Quantum Max Cut on a graph with 13 vertices and 25 edges, with weights

On 13 qubits, hᵢⱼ = (1 − SWAPᵢⱼ)/2 projects on a singlet. Bound the top eigenvalue λ of Σ w hᵢⱼ over the 25 edges:
w = 3 on 2–3, 5–7
w = 2 on 1–8, 2–10, 3–11, 4–6, 5–6, 6–12, 7–8, 8–9
w = 1 on 1–2, 1–7, 3–4, 4–5, 5–8, 6–7, 9–10, 9–11, 9–13, 10–11, 10–12, 10–13, 11–12, 11–13, 12–13

Bounds are rounded outwards (lower ones down, upper ones up). Percentages come from the printed bounds, and the share of λ that the matching achieves is rounded down.

Any state's score bounds λ from below. A maximum cut, {1,3,6,7,9,10,13} | {2,4,5,8,11,12}, misses 1–7, 4–5, 5–8, 6–7, 9–10, 9–13, 10–13, 11–12, and scores 29/2 as a product state. Singlets on the matching 1–8, 2–3, 5–7, 6–12, 9–10, 11–13 leave 1/4 on the other edges, and score 12 + 25/4 = 18.25.

From above, a star of d edges has Σh ≤ (d+1)/2, so the positive parts of 2⟨h⟩ − 1 form a fractional matching. Its dual, yᵢ + yⱼ ≥ w with y = 2 on {5,6,8}, 3/2 on {2,3}, 1 on {7} and 1/2 on {9…13} (0 elsewhere), gives λ ≤ (37 + 12.5)/2 = 24.75.

Squares of Hermitian operators are nonnegative, and expand by h² = h and {hᵢⱼ, hᵢₖ} = (hᵢⱼ + hᵢₖ − hⱼₖ)/2. Images are under (1 4)(2 3)(5 7)(6 8)(9 12)(10 11).
  (10 − 3h₁,₂ − 5h₂,₃ − 6h₂,₁₀)² = 100 − 34.5h₁,₂ − 52.5h₂,₃ − 60h₂,₁₀ − 7.5h₁,₃ − 9h₁,₁₀ − 15h₃,₁₀, weight 7, 2 images
  (5 − 2(h₁,₇ + h₇,₈) − 4h₅,₇)² = 25 − 10(h₁,₇ + h₇,₈) − 16h₅,₇ − 4(h₁,₅ + h₅,₈) − 2h₁,₈, weight 10, 2 images
  (3 − 2(h₁,₈ + h₈,₉))² = 9 − 6(h₁,₈ + h₈,₉) − 2h₁,₉, weight 27, 2 images
  (6 − 4(h₁,₈ + h₈,₉) − h₇,₈)² = 36 − 22(h₁,₈ + h₈,₉) − 7h₇,₈ − 2(h₁,₇ + h₇,₉) − 8h₁,₉, weight 8, 2 images
  (7 − 2h₂,₁₀ − 3(h₉,₁₀ + h₁₀,₁₁ + h₁₀,₁₂) − 4h₁₀,₁₃)² = 49 − 11h₂,₁₀ − 15(h₉,₁₀ + h₁₀,₁₁ + h₁₀,₁₂) − 18h₁₀,₁₃ − 3(h₂,₉ + h₂,₁₁ + h₂,₁₂) − 4h₂,₁₃ − 4.5(h₉,₁₁ + h₉,₁₂ + h₁₁,₁₂) − 6(h₉,₁₃ + h₁₁,₁₃ + h₁₂,₁₃), weight 6, 2 images
  (8 − 4(h₆,₁₂ + h₁₂,₁₃) − 3(h₁₀,₁₂ + h₁₁,₁₂))² = 64 − 28(h₆,₁₂ + h₁₂,₁₃) − 22.5(h₁₀,₁₂ + h₁₁,₁₂) − 6(h₆,₁₀ + h₆,₁₁ + h₁₀,₁₃ + h₁₁,₁₃) − 8h₆,₁₃ − 4.5h₁₀,₁₁, weight 5, 2 images
  (2 − (h₉,₁₃ + h₁₀,₁₃ + h₁₁,₁₃ + h₁₂,₁₃))² = 4 − 1.5(h₉,₁₃ + h₁₀,₁₃ + h₁₁,₁₃ + h₁₂,₁₃) − 0.5(h₉,₁₀ + h₉,₁₁ + h₉,₁₂ + h₁₀,₁₁ + h₁₀,₁₂ + h₁₁,₁₂), weight 26
  (3 − 2(h₁,₇ + h₁,₈ + h₇,₈))² = 9 − 6(h₁,₇ + h₁,₈ + h₇,₈), weight 21, 2 images
  (3 − 2(h₅,₆ + h₅,₇ + h₆,₇))² = 9 − 6(h₅,₆ + h₅,₇ + h₆,₇), weight 34, 2 images
The weighted sum is ≥ 0, with constant 2×7×100 + 2×10×25 + 2×27×9 + 2×8×36 + 2×6×49 + 2×5×64 + 26×4 + 2×21×9 + 2×34×9 = 5284. Dropping non-edges, each coefficient of −h should reach 243w:
  1–2, 3–4: 7×34.5 = 241.5, short by 1.5 each
  1–7, 4–5: 10×10 + 8×2 + 21×6 = 242, short by 1 each
  1–8, 4–6: 10×2 + 27×6 + 8×22 + 21×6 = 484, short by 2 each
  2–3: 2×7×52.5 = 735
  2–10, 3–11: 7×60 + 6×11 = 486
  5–6, 7–8: 10×10 + 8×7 + 21×6 + 34×6 = 486
  5–7: 2×10×16 + 2×34×6 = 728, short by 1
  5–8, 6–7: 10×4 + 34×6 = 244
  6–12, 8–9: 27×6 + 8×22 + 5×28 = 478, short by 8 each
  9–10, 11–12: 6×15 + 6×4.5 + 5×22.5 + 26×0.5 = 242.5, short by 0.5 each
  9–11, 10–12: 6×4.5 + 6×15 + 5×22.5 + 26×0.5 = 242.5, short by 0.5 each
  9–13, 12–13: 2×6×6 + 5×28 + 26×1.5 = 251
  10–11: 2×6×15 + 2×5×4.5 + 26×0.5 = 238, short by 5
  10–13, 11–13: 6×18 + 6×6 + 2×5×6 + 26×1.5 = 243
Since h ≤ 1, λ ≤ (5284 + 33)/243 < 21.8807.

Diagonalization certifies 20.4297 ≤ λ ≤ 20.4298. Measured from the lower end, the stars are 21% off and these squares 7.1%. At level k of a hierarchy, a semidefinite program finds the best sum of squares of degree-k polynomials in Paulis or swaps:
  Pauli level 1 (42 moments): λ ≤ 27.1303, 33% off
  swap level 1 (1137 moments, 0.6 s): λ ≤ 20.7987, 1.8% off
  Pauli level 2 (1137 moments, 1 s): λ ≤ 20.5587, 0.63% off

Uncertified ⟨h⟩ at swap level 1 (in brackets, the top eigenstate), for one edge of each symmetry class: 0.49 (0.34) on 1–2, 0.34 (0.29) on 1–7, 0.76 (0.79) on 1–8, 0.70 (0.73) on 2–3, 0.72 (0.75) on 2–10, 0.32 (0.27) on 5–6, 0.94 (0.99) on 5–7, 0.23 (0.24) on 5–8, 0.67 (0.68) on 6–12, 0.29 (0.23) on 9–10, 0.41 (0.28) on 9–11, 0.69 (0.66) on 9–13, 0.64 (0.73) on 10–11, 0.22 (0.27) on 10–13. The relaxation puts 24.327 on the 78 pairs within {1…13}, where a total spin ≥ 1/2 allows (13 − 1)(13 + 3)/8 = 24. That constraint alone gives 20.6861, closing 31% of the gap.

By the printed squares alone, the matching achieves 18.25/21.8807 ≥ 83.4% of λ.